A sum of squares for two coupled anharmonic coordinates

(a) A particle in two dimensions has H = −∇² + V with V = 4y⁴ + x²/4 + xy/4 + 9y² (ħ²/2m = 1). E₀ is its lowest energy. Enclose E₀ between a sum of squares and a Gaussian.
(b) As in (a), with V = 4y⁴ + x² + xy/4 + 9y².
(c) As in (a), with V = 4y⁴ + 4x² + xy/4 + 9y².

Bounds are rounded outwards (lower ones down, upper ones up). Gaps and percentages come from the rounded numbers as printed.

(a) For any real vector field W, H = ΣAᵢ†Aᵢ + U with Aᵢ = ∂ᵢ + Wᵢ and U = V + div W − |W|². So E₀ ≥ min U.

W = (2x/5, 2y/5) has div W = 4/5 and |W|² = 4x²/25 + 4y²/25, so
  U = 4y⁴ + 9x²/100 + xy/4 + 221y²/25 + 4/5
    = 4(y² − 1/50)² + (9/100)(x + 25y/18)² + 1271y²/144 + 499/625
and E₀ ≥ 499/625 > 0.79.

W = (5x/12, 19y/6) has div W = 43/12 and |W|² = 25x²/144 + 361y²/36, so
  U = 4y⁴ + 11x²/144 + xy/4 − 37y²/36 + 43/12
    = 4(y² − 23/144)² + (11/144)(x + 18y/11)² + y²/22 + 18047/5184
and E₀ ≥ 18047/5184 > 3.48.

Upper bound. Let ψ² be Gaussian with covariance C = [[α, κ], [κ, β]] and mean 0, so that its kinetic energy is tr C⁻¹/4. Here ⟨V⟩ = 12β² + α/4 + κ/4 + 9β. With α = 1, β = 5/32 and κ = −1/80, E₀ ≤ (250/999 + 1600/999) + (75/256 + 1/4 − 1/320 + 45/32) < 3.80.

So 3.48 ≤ E₀ ≤ 3.80, a gap of 8.5% of the zero-point energy. Numerically (uncertified) E₀ ≈ 3.775. On the same scale the lower bounds 0.79 and 3.48 miss it by 79% and 7.8%, and the upper by 0.66%.

(b) W = (9x/10, 9y/10) has div W = 9/5 and |W|² = 81x²/100 + 81y²/100, so
  U = 4y⁴ + 19x²/100 + xy/4 + 819y²/100 + 9/5
    = 4(y² − 3/400)² + (19/100)(x + 25y/38)² + 2483y²/304 + 71991/40000
and E₀ ≥ 71991/40000 > 1.799.

W = (19x/20, 16y/5) has div W = 83/20 and |W|² = 361x²/400 + 256y²/25, so
  U = 4y⁴ + 39x²/400 + xy/4 − 31y²/25 + 83/20
    = 4(y² − 9/50)² + (39/400)(x + 50y/39)² + 31y²/780 + 10051/2500
and E₀ ≥ 10051/2500 > 4.020.

Upper bound. Here ⟨V⟩ = 12β² + α + κ/4 + 9β. With α = 1/2, β = 5/32 and κ = −1/200, E₀ ≤ (3125/6248 + 1250/781) + (75/256 + 1/2 − 1/800 + 45/32) < 4.299.

So 4.020 ≤ E₀ ≤ 4.299, a gap of 6.5% of the zero-point energy. Numerically (uncertified) E₀ ≈ 4.2753. On the same scale the lower bounds 1.799 and 4.020 miss it by 58% and 6.0%, and the upper by 0.55%.

(c) W = (39x/20, 39y/20) has div W = 39/10 and |W|² = 1521x²/400 + 1521y²/400, so
  U = 4y⁴ + 79x²/400 + xy/4 + 2079y²/400 + 39/10
    = 4(y² + 1/800)² + (79/400)(x + 50y/79)² + 6457y²/1264 + 623999/160000
and E₀ ≥ 623999/160000 > 3.899.

W = (39x/20, 16y/5) has div W = 103/20 and |W|² = 1521x²/400 + 256y²/25, so
  U = 4y⁴ + 79x²/400 + xy/4 − 31y²/25 + 103/20
    = 4(y² − 9/50)² + (79/400)(x + 50y/79)² + 191y²/1580 + 12551/2500
and E₀ ≥ 12551/2500 > 5.020.

Upper bound. Here ⟨V⟩ = 12β² + 4α + κ/4 + 9β. With α = 1/4, β = 5/32 and κ = 0, E₀ ≤ (1 + 8/5) + (75/256 + 1 + 45/32) = 6783/1280 < 5.300.

So 5.020 ≤ E₀ ≤ 5.300, a gap of 5.3% of the zero-point energy. Numerically (uncertified) E₀ ≈ 5.2756. On the same scale the lower bounds 3.899 and 5.020 miss it by 26% and 4.8%, and the upper by 0.46%.